The saturation field of the spin-(½, 3/2) Heisenberg comb on a J₁–J₂ backbone

Each cell n ∈ ℤ has spins aₙ and bₙ of lengths ½ and 3/2 (ħ = 1), and

H = H₀ − h Sᶻ_total, with H₀ = Σₙ [aₙ·aₙ₊₁ + 1.5 aₙ·bₙ + aₙ·aₙ₊₂].

Bracket h_sat, the least h at which the polarized state is a ground state.

Upper bounds are rounded up.

The polarized state has ⟨H₀⟩ = 2 × 1/4 + 1.5 × 3/4 = 1.625 per cell. A magnon (one spin lowered by a step) of momentum k costs an eigenvalue of h + T, where the Hermitian matrix T has

T_aa = −4.25 + cos k + cos 2k, T_bb = −0.75, T_ab = 0.75√3.

With u = cos k, det(h + T) = h² + 2u²h + uh − 6h − 1.5u² − 0.75u + 2.25. This is h(h − 3) at k = 0 and h² − 5h + 1.5 at k = π. Over all k, the largest root in h occurs at cos k = −1/4. Below it a magnon lowers the energy, so h_sat ≥ h₁ = (49 + √1801)/16 ≈ 5.714887.

For each spin let ν = s − Sᶻ and β = S⁺/√(2s). Then, summing the quadratic form over sites, H = const + β†(h + T)β + V, with

V = Σₙ [ν(aₙ)ν(aₙ₊₁) + 1.5 ν(aₙ)ν(bₙ) + ν(aₙ)ν(aₙ₊₂) + (h − 0.75) ν(bₙ)(ν(bₙ) − 1)/3].

Every part is nonnegative at h₁, so h_sat = h₁ exactly.

For comparison, H is the sum of the translates of

K = (1/2) (a₁·a₂ + a₂·a₃) + (3/4) (a₁·b₁ + a₂·b₂) + a₁·a₃ − h[(1/3) (aᶻ₁ + aᶻ₂ + aᶻ₃) + (1/2) (bᶻ₁ + bᶻ₂)],

whose polarized state lies below all its states with 1, 2, 3 and 4 magnons beyond h ≈ 6.739, 5.391, 3.212 and 2.251 respectively (no larger number needs more than the highest of these), so h_sat ≤ 6.739. Adding to K the best terms that cancel between translates gives 5.71489.

With coupling g on aₙ·aₙ₊₁ + aₙ·aₙ₊₂, the cluster a₁…b₃ confirms each h₁ as h_sat to 0.00001:

g | h₁ | reached at
−1 | 3 | k = 0
0.25 | 3.6194 | cos k = −1/4
0.5 | (73 + √4129)/32 ≈ 4.2893 | cos k = −1/4
1.5 | 7.1992 | cos k = −1/4
2 | (37 + √1069)/8 ≈ 8.7119 | cos k = −1/4
3 | (99 + 3√889)/16 ≈ 11.7780 | cos k = −1/4